15 repelling beads joined by 18 springs into two beads bridged by strands of 2, 4, 4, 4 and 4 springs

Classical beads a to o move in three dimensions. Each of the springs ab, af, bc, bi, bl, bo, cd, de, dg, dj, dm, ef, gh, hi, jk, kl, mn, no has the energy r²/2, and each of the 105 pairs of beads adds 1/r, r being their distance. Springs can cross. Enclose the lowest energy E₀.

Bounds are rounded outwards (lower ones down, upper ones up), the best c down, and energies in other dimensions up. Unless stated otherwise, gaps come from the printed bounds.

For any w > 0, 1/r ≥ m(w) − wr²/2 with m = (3/2)w^(1/3), and equality at w = 1/r³. Giving each pair a weight w leaves Σ m(w) plus a quadratic form in the positions, with the matrix Ω = L − L(w), where L is the springs' graph Laplacian and L(w) that of the weights. So Ω ⪰ 0 proves E₀ ≥ Σ m(w).

Equal weights. The degrees are 2, 5, 2, 5, 2, 2, 2, 2, 2, 2, 2, 2, 2, 2, 2, and det(λ − L) = λ(λ − 1)(λ − 2)³(λ − 3)(λ − 6)(λ² − 4λ + 2)³(λ² − 8λ + 10). Its lowest nonzero root, 0.5858, must cover the eigenvalue 15w of L(w), so w = 0.03905 (rounded down) and E₀ ≥ 53.43.

Paths. There are 18, 33, 36, 18 pairs at graph distances D = 1, 2, 3, 4. Try w = c/D³. By Cauchy–Schwarz a pair's r² is at most D times the sum of r² along a shortest path, so it loads each spring there by c/D², shared equally among such paths. The loads, divided by c, are
ab bi bl bo de dg dj dm: 1 + 5/4 + (15/2)/9 + (9/2)/16 = 3.3646
bc cd: 1 + 5/4 + 6/9 + 4/16 = 3.1667
af ef gh hi jk kl mn no: 1 + 2/4 + (9/2)/9 + (7/2)/16 = 2.2188
Loads up to 1 keep Ω ⪰ 0, so c ≈ 0.2972. The unrounded c gives m ≈ 1.0010, 0.5005, 0.3337, 0.2503 and E₀ ≥ 51.05. Testing Ω directly allows c = 0.435, for 57.96.

Free weights. E is convex in the Gram matrix of the beads, so its minimum in 14 dimensions is easy to find, and its unrounded distances give the best w, here rounded down.
pairs | D | r | w | m | r in 3D
ab bi bl bo de dg dj dm | 1 | 1.691 | 0.206 | 0.8859 | 1.71
af ef gh hi jk kl mn no | 1 | 1.354 | 0.402 | 1.1070 | 1.38
bc cd | 1 | 1.360 | 0.397 | 1.1024 | 1.22
ac ce cg ci cj cl cm co | 2 | 2.202 | 0.0936 | 0.6811 | 2.06
ae gi jl mo | 2 | 2.219 | 0.0914 | 0.6757 | 2.30
ai al ao eg ej em gj gm il io jm lo | 2 | 2.747 | 0.0482 | 0.5459 | 2.41–3.41
bd | 2 | 2.300 | 0.0822 | 0.6522 | 2.44
bf bh bk bn df dh dk dn | 2 | 2.721 | 0.0496 | 0.5511 | 2.76
ad be bg bj bm di dl do | 3 | 2.822 | 0.0445 | 0.5316 | 2.92
ah ak an eh ek en fg fi fj fl fm fo gk gn hj hl hm ho ik in jn km ko ln | 3 | 3.585 | 0.0217 | 0.4184 | 3.22–4.34
cf ch ck cn | 3 | 2.635 | 0.0546 | 0.5691 | 2.48
ag aj am ei el eo gl go ij im jo lm | 4 | 3.532 | 0.0226 | 0.4241 | 3.33–4.12
fh fk fn hk hn kn | 4 | 4.009 | 0.0155 | 0.3740 | 3.50–4.95
Ω has the diagonal 0.885, 3.32, 0.239, 3.32, 0.885, 0.866, 0.885, 0.866, 0.885, 0.885, 0.866, 0.885, 0.885, 0.866, 0.885, and exact elimination finds only the positive pivots 0.885, 2.61, 0.126, 0.603, 0.628, 0.003, 0.562, 0.267, 0.006, 0.423, 0.202, 0.005, 0.01, 0.009. So E₀ ≥ 61.81. Weights of 14 digits (0.02 s) give 61.84, and with the best of 150 descents in 3D,
61.84 ≤ E₀ ≤ 62.43.

Relative to the upper bound, the gap is 14% with equal weights, 18% with paths, 7.2% with the best c and 0.95% with free weights. The relaxed optimum spans 5 dimensions (numerically), with Σx² = 15.6, 15.6, 15.6, 12.5, 0.802 along its principal axes. The trial has Σx² = 23.9, 23.9, 13.5. Of the gap, from unrounded values, 0.6% is the quadratic form Ω, and the tangents lose 99.4%, led by the rows of ah (35.4%), ai (31.3%) and fh (10.8%). The best energies found in 1D (90.80) and in 2D (66.30) obey the same bound.